Weighted clusters for the spin-1/2 Heisenberg model in a field on the pendant-spin Shastry–Sutherland lattice, J = (1, 1, 1), h = 1.5

Spins 1/2 sit on the infinite Shastry–Sutherland lattice with one extra site hanging from every site. Its 2D cell has eight sites (A1 to A4, B1 to B4), and A2(−1,0) is A2 shifted by (−1,0) cells. Each cell's 14 bonds form three symmetry classes:
class 1, J₁ = 1: A1–A2, A1–A2(−1,0), A1–A4, A1–A4(0,1), A2–A3, A2–A3(0,1), A3–A4, A3–A4(1,0) (making a connected net)
class 2, J₂ = 1: A1–A3(−1,1), A2–A4 (making dimers)
class 3, J₃ = 1: A1–B4, A2–B3, A3–B1, A4–B2 (to the pendant sites, making dimers)
H = Σ J Sᵢ·Sⱼ − h Σ Sᶻᵢ counts each bond once, with h = 1.5 and ħ = 1. Bound the ground-state energy per site, e.

Bounds are rounded outwards (lower ones down, upper ones up), and the levels in the term-by-term sum down. Unless stated otherwise, gaps and percentages come from the printed numbers.

Let c₁, c₂, c₃ be the means of ⟨S·S⟩ over each class and m(A), m(B) those of ⟨Sᶻ⟩ over each letter's sites. Then e = c₁ + 0.25 c₂ + 0.5 c₃ − 0.75 m(A) − 0.75 m(B). Let each bond take the field 0.25 |J| from an A site and 1.5 |J| from a B site. One bond splits by its total Sᶻ, with levels −0.75, 0.25, 0, 0.5 in classes 1 and 2; −0.25 ± √0.640625, −0.625, 1.125 in class 3. Term by term, e ≥ −(5/4) × 0.75 − (1/2) × 1.0504 = −1.4627.

Any state bounds e from above. These repeat a unit along the given cell vectors, perhaps with commuting or disjoint gates on top, so that interval arithmetic can evaluate them on the infinite lattice.
optimized unit | repeated by | e ≤
eight unentangled spins | (1,0) (0,1) | −0.6144
eight spins with 14 commuting gates exp(−iθSᶻSᶻ), one a bond, in local axes | (1,0) (0,1) | −0.6894
one 16-site cluster | (1,0) (0,2) | −0.6808
one 16-site cluster joined by two 4-site gates | (1,0) (0,2) | −0.7046

For Anderson's cluster bound, spread one cell's total couplings, 8 for c₁, 2 for c₂, 4 for c₃, −6 for m(A) and −6 for m(B), over the matching terms in a cluster, to make an operator W. Averaged over its symmetry copies, ⟨W⟩ = 8e in the ground state, so e ≥ λ/8 for its lowest eigenvalue λ. The weights can be tuned, and other terms added with weights that cancel over equivalent places, since neither changes that average. These are six of 50 clusters tried with tuned weights, each the best trade-off of bound and simplicity in its size range, except V, picked as a weaker contrast:
I, A1 with five of its six neighbours: A1, B4, A2, A4, A2(−1,0), A4(0,1)
II, A1 with its six neighbours and one further site: A1, A3(−1,1), B4, A2, A4, A3, A2(−1,0), A4(0,1)
III, A1 with its six neighbours and three further sites: A1, A3(−1,1), B4, A2, A4, A3, A2(−1,0), A4(0,1), B2(0,1), B3(−1,0)
IV, a class-1 bond with its nine neighbours and one further site: A1, A2, A4, A3(0,1), A4(0,1), A3, A3(−1,1), A1(1,0), A2(−1,0), B3, B4, A3(−1,0)
V, a class-1 square with eight of its twelve neighbours: A1, A2, A3(0,1), A4(0,1), A4, A1(1,0), A2(0,1), A3(−1,1), B3, B4, B1(0,1), B2(0,1)
VI, a class-2 bond with its eight neighbours and four further sites: A1, A3(−1,1), A2(−1,0), A4(0,1), B4, B1(−1,1), A2, A4, A2(−1,1), A4(−1,1), A1(−1,0), A1(0,1), A3(−1,0), A3(0,1)

The table has certified lower bounds on e, with the number of free weights in brackets. The gap is from a row's best bound to the best trial state's energy, relative to that energy's magnitude, 0.7046.
cluster | sites | bonds by class | equal weights | tuned weights | added pair terms | added three-site terms | gap | seconds
I | 6 | 4+1+1 | −1.0457 | −0.7801 (3) | −0.7790 (5) | none free | 11% | 0.5
II | 8 | 8+2+1 | −0.9454 | −0.7532 (8) | −0.7502 (18) | −0.7482 (32) | 6.2% | 1
III | 10 | 8+2+3 | −0.8267 | −0.7490 (10) | −0.7454 (28) | −0.7433 (69) | 5.5% | 3
IV | 12 | 13+3+2 | −0.9037 | −0.7428 (25) | −0.7372 (111) | not run | 4.6% | 28
V | 12 | 8+4+4 | −0.8701 | −0.7660 (2) | −0.7623 (8) | −0.7608 (23) | 8.0% | 4
VI | 14 | 16+3+2 | −0.9054 | −0.7454 (7) | −0.7382 (27) | not run | 4.8% | 15
On IV, tuned weights close 81% of the gap from −0.9037 and added pair terms 2.8%. The 10 sites of III beat the 12 of V by 0.0175.

Number the sites of III from 1 to 10. Each row's terms share its weight evenly.
for | terms | equal weight | mean in a ground state of that W | tuned weight
c₁ | 1–4, 1–5 | 2 | −0.284 | 3.481
c₁ | 1–7, 1–8 | 2 | −0.348 | 3.545
c₁ | 2–7, 2–8 | 2 | −0.361 | 0.84
c₁ | 4–6, 5–6 | 2 | −0.449 | 0.134
c₂ | 1–2 | 1 | 0.075 | 1.184
c₂ | 4–5 | 1 | 0.250 | 0.816
c₃ | 1–3 | 4/3 | −0.226 | 2.043
c₃ | 7–10, 8–9 | 8/3 | −0.175 | 1.957
m(A) | 1 | −6/7 | −0.140 | −3.105
m(A) | 2 | −6/7 | 0.283 | −0.226
m(A) | 4, 5 | −12/7 | 0.292 | −0.607
m(A) | 6 | −6/7 | −0.095 | 0
m(A) | 7, 8 | −12/7 | −0.004 | −2.062
m(B) | 3 | −2 | 0.468 | −2.666
m(B) | 9, 10 | −4 | 0.454 | −3.334
Equal weights let m(A) be −0.140 on site 1 but 0.292 on the equivalent site 4. Tuning gives these two terms the weights −3.1 and −0.30, and both means become 0.094 in a mixture of the tuned W's lowest states. For total Sᶻ = 0, 1, 2, 3, 4, W's lowest levels are −5.8910, −5.9916, −5.9916, −5.9912, −5.9092, and no other sector goes below the least of them. With these rounded weights, interval Cholesky factorization proves W ≥ −5.9917, so e ≥ −0.7490.

That optimum still tells apart operators that the lattice makes equivalent. Added terms equalize the sets (a), (b) and (c) in turn, each the best of up to four tried, using four of the 18 further free weights.
set | added terms | mean just before its turn | weight
(a) | SˣSˣ + SʸSʸ on 1–9, 1–10 | 0.060 | −0.7
(a) | SˣSˣ + SʸSʸ on 2–9, 2–10 | 0.081 | 0.08
(a) | SˣSˣ + SʸSʸ on 3–4, 3–5 | 0.083 | 0.62
(b) | SˣSˣ + SʸSʸ on 1–6 | 0.145 | −0.74
(b) | SˣSˣ + SʸSʸ on 7–8 | 0.201 | 0.74
(c) | Sᶻ₁Sᶻ₆ | 0.060 | −0.71
(c) | Sᶻ₇Sᶻ₈ | 0.083 | 0.71
The 15 earlier weights are now 3.59, 3.57, 0.96, −0.12, 1.25, 0.75, 2.48, 1.52, −3.45, −0.26, −0.57, 0.08, −1.8, −2.92, −3.08. With this rounding, W ≥ −5.9747, so e ≥ −0.7469, a gain of 0.0021. With unrounded weights, the three steps bring 40.5%, 21.8% and 37.7% of the gain. The table's −0.7454 comes from a separate certificate, with all 28 free weights tuned to seven decimals.

The best lower bound is the table's entry for IV with added pair terms, whose certificate isn't printed. So −0.7372 ≤ e ≤ −0.7046, which is 0.0902 to 0.1228 below the unentangled state's −0.6144. Diagonalizing 16 sites with periods (1,1) (1,−1) gives an uncertified −0.7244.
uncertified mean | optimum of cluster IV | best trial state | difference × coefficient in e
c₁ | −0.2963 | −0.2993 | −0.0030
c₂ | 0.0693 | 0.1867 | 0.0294
c₃ | −0.0974 | −0.0886 | 0.0044
m(A) | 0.0833 | 0.0804 | 0.0022
m(B) | 0.4626 | 0.4633 | −0.0005
The last column adds up to 0.0325, which differs from cluster IV's gap of 0.0326 owing to rounding.

Retuning cluster IV, without added terms, at other values of h gives these bounds, beside some of its uncertified means:
h | e ≥ | m(A) | m(B)
0 | −0.5019 | 0.00 | 0.00
0.5 | −0.5268 | 0.01 | 0.23
1 | −0.6174 | 0.04 | 0.41
2 | −0.8863 | 0.12 | 0.48
2.5 | −1.0435 | 0.17 | 0.49
3.5 | −1.4005 | 0.28 | 0.49
Used as a trial state at another h, the original ground state has energy e + (−0.5 m(A) − 0.5 m(B))(h − 1.5), which can't be below that row's bound. Since e ≤ −0.7046, h = 2.5 gives 0.5 m(A) + 0.5 m(B) ≤ (−1.0435 + 0.7046)/(−1) ≤ 0.339 and h = 0.5 gives 0.5 m(A) + 0.5 m(B) ≥ (−0.5268 + 0.7046)/1 ≥ 0.177.